Ground state of 3 logarithmic charges on the interval (−1, 3) beside 3 fixed charges

3 classical unit charges move on the interval (−1, 3), with the pair energy −ln|x − x′|. Each also has the energy U(x) = −2 ln|x + 1| − 3 ln|x| − 2 ln|x − 3|, from a charge 2 fixed at −1, a charge 3 fixed at 0 and a charge 2 fixed at 3. Find the lowest energy E₀, and how many charges lie on each side of 0.

Bounds, including the cost of any other n, are rounded outwards (lower ones down, upper ones up). Gaps come from the printed bounds.

With the order fixed, and the number n of charges left of 0, every term is convex, so the energy lies above its tangent plane and a stationary point is that sector's minimum. Following Stieltjes, let y = Π(x − x_i). The force on x_i from the other mobile charges is y″/(2y′), and must equal U′ = −2/(x + 1) − 3/x − 2/(x − 3). So (x³ − 2x² − 3x)y″ + (14x² − 20x − 18)y′ vanishes at all 3 zeros of y, and is a multiple of y. The leading power fixes the factor as 48x + λ, with λ still free.

Moving 48xy to the left leaves a tridiagonal eigenvalue problem for λ:
1 ↦ −48x
x ↦ −34x² − 20x − 18
x² ↦ −18x³ − 44x² − 42x
x³ ↦ −72x³ − 72x²
The leading minors of λ minus this matrix, by the three-term recursion, are
λ
λ² + 20λ − 864
λ³ + 64λ² − 1412λ − 38016
λ⁴ + 136λ³ + 1900λ² − 165600λ − 1617408

The last has 4 real roots. Each gives a y with a different n, as isolating its zeros in interval arithmetic shows, so every sector is covered. Σx and E use the unrounded zeros.
λ | Σx | zeros | n | E, at least
−103.751 | −1.764 | −0.817, −0.599, −0.349 | 3 | 7.3957
−53.752 | 1.014 | −0.759, −0.473, 2.246 | 2 | −3.0045
−9.388 | 3.478 | −0.658, 1.705, 2.431 | 1 | −8.9707
30.892 | 5.716 | 1.238, 1.949, 2.529 | 0 | −10.818237
Each sector attains its E, so −10.818237 ≤ E₀ ≤ −10.818236, with n = 0. Any other n costs at least 1.8 more. For n = 0, y ≈ x³ − 5.716x² + 10.47x − 6.103.

Cluster bounds, for comparison. Averaging over all subsets of m charges, E is 6/(m(m − 1)) times the mean energy of a subset in the weaker field tU, with t = (m − 1)/2. The same equation gives a subset's minimum. The last column is the gap per pair, relative to the unit coupling.
m | t | best positions | minimum | factor | lower bound | gap
2 | 1/2 | 1.36, 2.45 | −3.88543 | 3 | −11.657 | 28%